The low levels of an electron and 3 charges in a line

Centres 1–3, of charges −1, 10, −1, are fixed on the z axis at −2, 0 and 2. An electron in ℝ³, at distances r₁, r₂, r₃ from them, has H = −½Δ + 1/r₁ − 10/r₂ + 1/r₃ in atomic units. Which levels lie below −3.125, and in what order?

Bounds are rounded outwards (lower ones down, upper ones up). Gaps come from the printed bounds.

The point group D∞h makes the sites within {1,3} equivalent. Sectors with axial angular momentum 0, 1, 2 are σ, π, δ, and g or u is the parity; πu, πg and δg are 2-fold. The second level of σg is called 2σg. One s orbital on each of the 3 sites spans 2×σg and σu, and the 9 p orbitals span σg, 2×σu, 2×πu and πg.

Charge 10 alone has shells at −50, −25/2 and −50/9, and the others add 1.00 at its site. First-order perturbation theory within each shell is uncertified, and its states, described in brackets, needn't resemble the true ones. Matched to each sector's levels by rank, it puts 1σg (1s) near −49.00, 1πu (2p) near −11.51, 2σg (2s) near −11.50, 1σu (2p) near −11.47, 3σg (mostly 3s) near −4.661, 2πu (3p) near −4.645, 1δg (3d) near −4.638, 1πg (3d) near −4.540, 2σu (3p) near −4.394 and 4σg (mostly 3d) near −4.335.

By Birman–Schwinger, the levels below −(2.5)²/2 are as many as the eigenvalues above 2.5 of Σ ZᵢPᵢₙ/n, where Zᵢ is site i's charge and Pᵢₙ projects on its shell n of Sturmians (hydrogen orbitals with exponent 2.5) in the inner product of −½Δ + 3.125. Past shell N, 0 ≤ 1/n ≤ 1/(N+1). The count is largest with 1/(N+1) for the charge 10 and 0 for the negative ones, and smallest the other way round. The larger count is finite once 10/(N+1) < 2.5, from N = 4 on. Interval arithmetic gives these numbers of levels in each sector, and of states in all:
N | σg | σu | πu | πg | δg | others | states | time
2 | ≥2 | ≥1 | ≥1 | ≥0 | ≥0 | ≥0 | ≥5 | 20 ms
3 | ≥4 | ≥2 | ≥2 | ≥1 | ≥1 | ≥0 | ≥14 | 30 ms
4 | 4 | 2 | 2 | 1 | 1 | 0 | 14 | 50 ms
Once angular momentum 3 has no level, the centrifugal term empties all higher ones. So exactly 14 states, not counting spin, lie below −3.125.

Moving the exponent from 2.5 until a count changes encloses each level E.
level | N=4 (0.2 s) | N=8 (0.2 s) | N=20 (2.9 s) | functions | last gap/(−E)
1σg | [−50.1, −46.0] | [−50.0, −47.8] | [−49.28, −48.81] | 320 | 1%
2σg | [−12.5, −10.5] | [−11.68, −11.09] | [−11.61, −11.40] | 320 | 2%
3σg | [−5.40, −4.23] | [−4.82, −4.51] | [−4.701, −4.622] | 320 | 2%
4σg | [−4.93, −3.86] | [−4.59, −4.22] | [−4.380, −4.337] | 320 | 1%
1σu | [−12.5, −10.5] | [−12.00, −11.23] | [−11.517, −11.452] | 310 | 0.6%
2σu | [−4.98, −3.91] | [−4.64, −4.24] | [−4.476, −4.402] | 310 | 2%
1πu | [−12.5, −10.5] | [−12.04, −11.28] | [−11.561, −11.497] | 290 | 0.6%
2πu | [−5.26, −4.17] | [−4.85, −4.48] | [−4.695, −4.630] | 290 | 1%
1πg | [−5.24, −4.15] | [−4.79, −4.48] | [−4.553, −4.541] | 280 | 0.3%
1δg | [−5.50, −4.27] | [−4.87, −4.58] | [−4.6477, −4.6378] | 261 | 0.2%
Of 37 pairs of levels in different sectors, these columns order 20, 20 and 31. N = 20 proves 1σg < (2σg, 1πu, 1σu, not fully ordered) < (3σg, 2πu, 1δg, not fully ordered) < 1πg < 2σu < 4σg.

The counts are also what Lehmann's method needs. If (H−λ)(H+3.125) is negative on the span of m independent trial functions of a sector, the top m of its counted levels lie above λ. With Ritz's upper bounds, even-tempered s, p, d and f Gaussians of that symmetry give
1σg in [−49.0021, −48.9999], 2σg in [−11.5028, −11.5001], 3σg in [−4.6716, −4.6649] and 4σg in [−4.3686, −4.3594] (105 functions, 3.3 s);
1σu in [−11.4712, −11.4701] and 2σu in [−4.4304, −4.4255] (81 functions, 2.9 s);
1πu in [−11.5161, −11.5148] and 2πu in [−4.6582, −4.6497] (47 functions, 2.5 s);
1δg in [−4.6463, −4.6391] (22 functions, 1.1 s).
Taking the better of each pair of bounds, 1σg < 1πu < 2σg < 1σu < 3σg < 2πu < 1δg < 1πg < 2σu < 4σg.

The first excitation, to 1πu, costs between 37.4 and 37.5. Among the pairs of levels in different sectors that the first-order estimate orders, these bounds confirm 37 and reverse none.

With all lengths times 1.5, N = 20 gives 1σg in [−49.77, −49.01], 1πu in [−11.94, −11.79], 2σg in [−11.94, −11.69], 1σu in [−11.93, −11.78], 3σg in [−4.954, −4.881], 2πu in [−4.99, −4.87], 1δg in [−4.939, −4.908], 1πg in [−4.905, −4.872], 2σu in [−4.92, −4.79] and 4σg in [−4.855, −4.782]. These enclosures don't show that any pair changes order.